Casimir bounds for Cu₄Mn₂ as a singly bridged pair of triangles

Sites 1, 6 are Mn²⁺ (s = 5/2); sites 2, 3, 4, 5 are Cu²⁺ (s = 1/2). H = Σ J Sᵢ·Sⱼ over 7 bonds (model values, cm⁻¹):
J = 40 on 3–4
J = 30 on 1–3, 4–6, 5–6
J = 20 on 1–2
J = −10 on 2–3, 4–5
Bound E₀, the lowest of its 576 energies, by splitting H into solvable pieces.

Bounds are rounded outwards (lower ones down, upper ones up). Gaps, the slack and its shares come from the printed numbers.

If H is a sum of pieces, E₀ is at least the sum of their lowest eigenvalues. S(A) sums the spins on the sites A, so S(A)² = Σ s(s+1) + 2Σ Sᵢ·Sⱼ. Two such spins of sizes a and b, coupled to c (written a ⊗ b → c), have S(A)·S(B) = [c(c+1) − a(a+1) − b(b+1)]/2.

Minimizing each bond, E₀ ≥ −20×(1/2)×(5/2 + 1) − 3×30×(1/2)×(5/2 + 1) − 2×10×(1/2)×(1/2) − 40×(1/2)×(1/2 + 1) = −227.5. That would need S₃·S(1,4) = −1.75 − 0.75 = −2.5, below its minimum −2.

A star is a site with some of its neighbours. A linear program shares the couplings among stars:
  20 S₁·S(2,3) ≥ −20×1×(5/2 + 1) = −70
  10 S₃·S(1,4) ≥ −10×(1/2)×(3 + 1) = −20
  30 S₄·S(3,6) ≥ −30×(1/2)×(3 + 1) = −60
  −10 S₂·S₃ ≥ −10×(1/2)×(1/2) = −2.5
  −10 S₄·S₅ ≥ −10×(1/2)×(1/2) = −2.5
  30 S₅·S₆ ≥ −30×(1/2)×(5/2 + 1) = −52.5
Pairs in several pieces get their full J: 20 + 10 = 30 on 1–3; 30 + 10 = 40 on 3–4. So E₀ ≥ −70 − 20 − 60 − 2.5 − 2.5 − 52.5 = −207.5. Triangles such as S(1,2,3)² gain nothing.

Any state's mean energy bounds E₀ from above. A collinear state with 2, 3, 6 down satisfies every bond and gives −3×37.5 − 25 − 10 − 2×2.5 = −152.5. In a coupled state Sᵢ acts as gᵢS(A) (projection theorem), with g = 1 at first. Joining A to B adds the energy K times the product S(A)·S(B), where K = Σ J gᵢgⱼ over the bonds between them:
  S₁ with S₂, 5/2 ⊗ 1/2 → 2: product (6 − 8.75 − 0.75)/2 = −1.75, K = 20, energy −35; g scales by (8.75 − 1.75)/6 = 7/6 and −1/6.
  S₅ with S₆, 1/2 ⊗ 5/2 → 2: product (6 − 0.75 − 8.75)/2 = −1.75, K = 30, energy −52.5; g scales by (0.75 − 1.75)/6 = −1/6 and 7/6.
  S₃ with S(5,6), 1/2 ⊗ 2 → 5/2: product (8.75 − 0.75 − 6)/2 = 1, K = 0, energy 0; g scales by (0.75 + 1)/8.75 = 1/5 and 4/5.
  S(1,2) with S₄, 2 ⊗ 1/2 → 5/2: product (8.75 − 6 − 0.75)/2 = 1, K = 0, energy 0; g scales by (6 + 1)/8.75 = 4/5 and 1/5.
  S(1,2,4) with S(3,5,6), 5/2 ⊗ 5/2 → 0: product (0 − 8.75 − 8.75)/2 = −8.75, K = 2×30×(1/5)×(14/15) − 2×10×(−2/15)×(1/5) + 40×(1/5)×(1/5) = 40/3, energy −350/3.
So E₀ ≤ −35 − 52.5 − 350/3 = −1225/6, with S = 0.

method | certified E₀ | relative gap to −205.7145
7 bonds | ≥ −227.50 | 11%
+ 12 stars | ≥ −207.50 | 0.87%
+ 2 triangles | ≥ −207.50 | 0.87%
+ mixtures of S(A)², S(B)², S(A)·S(B) (<0.1 s) | ≥ −207.50 | 0.87%
SDP, ⟨O†O⟩ ≥ 0 for O linear in the spins (15 moments, <0.1 s) | ≥ −326.80 | 59%
SDP, O quadratic (81 moments, <0.1 s) | ≥ −205.7147 | <0.001%
collinear | ≤ −152.50 | 26%
coupled | ≤ −204.16 | 0.76%
diagonalization (blocks ≤ 16, <0.1 s) | −205.7146 to −205.7145 | 0

Uncertified ⟨Sᵢ·Sⱼ⟩ in the ground state (coupled state in brackets): −1.75 (−1.75) on 1–2, −1.71 (−1.63) on 1–3, 0.25 (0.23) on 2–3, −0.26 (−0.35) on 3–4, 0.25 (0.23) on 4–5, −1.71 (−1.63) on 4–6, −1.75 (−1.75) on 5–6. The last split's slack, −205.7145 + 207.5 = 1.7855, divides among its pieces by how far their means in that state (from unrounded correlations) exceed their minima:
piece | mean | minimum | share
30 S₄·S(3,6) | −59.27 | −60 | 41%
20 S₁·S(2,3) | −69.276 | −70 | 41%
10 S₃·S(1,4) | −19.76 | −20 | 13%
−10 S₄·S₅ | −2.458 | −2.5 | 2%
−10 S₂·S₃ | −2.460 | −2.5 | 2%
30 S₅·S₆ | −52.489 | −52.5 | 1%

Diagonalization finds S = 0 for the ground state. It puts other total spins, led by 1, above −204.35, so at least 1.3645 cm⁻¹ higher.